Cluster expansion of a lattice gas on the hexagonal diamond lattice: how to share the energy among clusters

The infinite hexagonal diamond lattice has sites (1,0,−1), (0,0,0), (0,0,3), (1,0,4), repeated with periods (1,1,0), (−1,2,0) and (0,0,8), with metric R² = 8x² + 8xy + 8y² + z². Each site has an occupation n = 0 or 1, and H = Σ V nᵢnⱼ + Σ W nᵢnⱼnₖ − Σ μ nᵢ, counting each pair once, with couplings labelled by symmetry class. W acts on every image of the triangle (1,0,−1), (0,0,0), (0,0,3) (3 per site).

class | R² | example | pairs per site
1 | 9 | (1,0,−1) to (0,0,0), Δz = ±1 | 3/2
1′ | 9 | (0,0,0) to (0,0,3), Δz = ±3 | 1/2

Bound the ground-state energy per site, E₀, for (V₁, V₁′, W, μ) = (8, −3, −1, 1), (3, 2, 1, 15) and (8, 1, 1, 22).

With spatial averages θ = ⟨n⟩, P = ⟨nᵢnⱼ⟩ and T = ⟨nᵢnⱼnₖ⟩, the energy per site is E = (3/2)V₁P₁ + (1/2)V₁′P₁′ + 3WT − μθ. If a cluster's energy ε averages to E over its symmetry images, then E₀ ≥ min ε. Equal shares divide each coefficient by the number of such terms in the cluster. Optimized shares, from a linear program, move weight between terms that are congruent under the lattice's symmetries. Consistent marginals also allow differences of congruent products that are not in H, which average to zero too. Every bound is checked exactly on all states. The clusters need not be nested, and a site's letter also stands for its value.

sites | cluster | terms in θ, P₁, P₁′, T | states up to symmetry
5 | a (1,0,−4), b (1,0,−1), c (2,−1,0), d (0,0,0), e (1,1,0) | 5, 3, 1, 3 | 16
8 | a (1,0,−1), b (2,−1,0), c (0,0,0), d (1,1,0), e (2,−1,3), f (0,0,3), g (1,1,3), k (1,0,4) | 8, 6, 3, 6 | 46
10 | a (1,0,−4), b (1,0,−1), c (2,−1,0), d (0,0,0), e (1,1,0), f (2,−1,3), g (0,0,3), k (1,1,3), l (1,0,4), m (1,0,7) | 10, 6, 5, 12 | 172
12 | a (1,0,−1), b (−1,1,−1), c (0,2,−1), d (0,0,0), e (1,1,0), f (−1,2,0), g (0,0,3), k (1,1,3), l (−1,2,3), m (1,0,4), o (−1,1,4), p (0,2,4) | 12, 12, 3, 12 | 430

The 5-site cluster can be checked by hand. The table below lists its states up to symmetry, with their sums of the terms in θ, P₁, P₁′, T, and their energies.
For (8, −3, −1, 1), equal shares for (θ, P₁, P₁′, T) are (−1/5, 4, −3/2, −1), which gives ε₁ ≥ −19/10. Adding −(13/60)(c + d + e) + (9/20)b + (1/5)a, which averages to 0, gives ε₁′ ≥ −5/4.
For (3, 2, 1, 15), equal shares are (−3, 3/2, 1, 1), which gives ε₂ ≥ −12. Adding (19/18)(c + d + e) − (23/6)b + (2/3)a, which averages to 0, gives ε₂′ ≥ −49/6.
For (8, 1, 1, 22), equal shares are (−22/5, 4, 1/2, 1), which gives ε₃ ≥ −88/5. Adding (9/10)(c + d + e) − (33/5)b + (39/10)a, which averages to 0, gives ε₃′ ≥ −11.

abcde | sums of its terms | 10ε₁ | 12ε₁′ | 2ε₂ | 18ε₂′ | 10ε₃ | 2ε₃′
00000 | 0, 0, 0, 0 | 0 | 0 | 0 | 0 | 0 | 0
00001 | 1, 0, 0, 0 | −2 | −5 | −6 | −35 | −44 | −7
00011 | 2, 0, 0, 0 | −4 | −10 | −12 | −70 | −88 | −14
00111 | 3, 0, 0, 0 | −6 | −15 | −18 | −105 | −132 | −21
01000 | 1, 0, 0, 0 | −2 | 3 | −6 | −123 | −44 | −22
01001 | 2, 1, 0, 0 | 36 | 46 | −9 | −131 | −48 | −21
01011 | 3, 2, 0, 0 | 74 | 89 | −12 | −139 | −52 | −20
01111 | 4, 3, 0, 0 | 112 | 132 | −15 | −147 | −56 | −19
10000 | 1, 0, 0, 0 | −2 | 0 | −6 | −42 | −44 | −1
10001 | 2, 0, 0, 0 | −4 | −5 | −12 | −77 | −88 | −8
10011 | 3, 0, 0, 0 | −6 | −10 | −18 | −112 | −132 | −15
10111 | 4, 0, 0, 0 | −8 | −15 | −24 | −147 | −176 | −22
11000 | 2, 0, 1, 0 | −19 | −15 | −10 | −147 | −83 | −22
11001 | 3, 1, 1, 1 | 9 | 16 | −11 | −137 | −77 | −19
11011 | 4, 2, 1, 2 | 37 | 47 | −12 | −127 | −71 | −16
11111 | 5, 3, 1, 3 | 65 | 78 | −13 | −117 | −65 | −13

For (8, −3, −1, 1), take particles only where x − y ≡ 1 mod 3 (4-site cell, space group P-6m2). Its moments (θ, P₁, P₁′, T) are (1/2, 0, 1/2, 0), so E₀ ≤ −5/4. The table gives a lowest state of each cluster under equal shares, and its lower bounds. Gaps, in brackets, are relative to the ordering energy (a uniformly random configuration’s energy minus this one’s), 7/4 + 5/4 = 3. Consistent marginals gain nothing over optimized shares on these clusters.

sites | lowest state | equal | optimized
5 | 11000 | −19/10 (22%) | −5/4
8 | 01111110 | −9/4 (33%) | −5/4
10 | 1011111101 | −17/10 (15%) | −5/4
12 | 000111111000 | −2 (25%) | −5/4

So E₀ = −5/4. On 5 sites equal shares pick 11000, which, averaged over the cluster's symmetries, gives ⟨b⟩ = 1 but ⟨c⟩ = 0, although these are congruent.

For (3, 2, 1, 15), take vacancies only where z ≡ 0, 1 mod 6 (12-site cell, space group P6₃/mmc). Its moments are (2/3, 1/3, 1/3, 0), so E₀ ≤ −49/6. Gaps, in brackets, are relative to the ordering energy, −23/4 + 49/6 = 29/12. Consistent marginals gain nothing over optimized shares on these clusters.

sites | lowest state | equal | optimized
5 | 10111 | −12 (159%) | −49/6
8 | 01111110 | −41/4 (86%) | −49/6
10 | 1011111101 | −57/5 (134%) | −49/6
12 | 111000111111 | −9 (34%) | −49/6

So E₀ = −49/6.

For (8, 1, 1, 22), take particles only where z ≡ 1 mod 2 (4-site cell, space group P6₃mc). Its moments are (1/2, 0, 0, 0), so E₀ ≤ −11. Gaps, in brackets, are relative to the ordering energy, −15/2 + 11 = 7/2. Consistent marginals gain nothing over optimized shares on these clusters. An entry “same” repeats the bound to its left.

sites | lowest state | equal | optimized
5 | 10111 | −88/5 (189%) | −11
8 | 01111110 | −16 (143%) | −11
10 | 1011111101 | −173/10 (180%) | −11
12 | 000111000111 | −11 | same

So E₀ = −11.

The linear programs for the two largest clusters took 0.07 s on 10 sites and 0.1 s on 12 sites.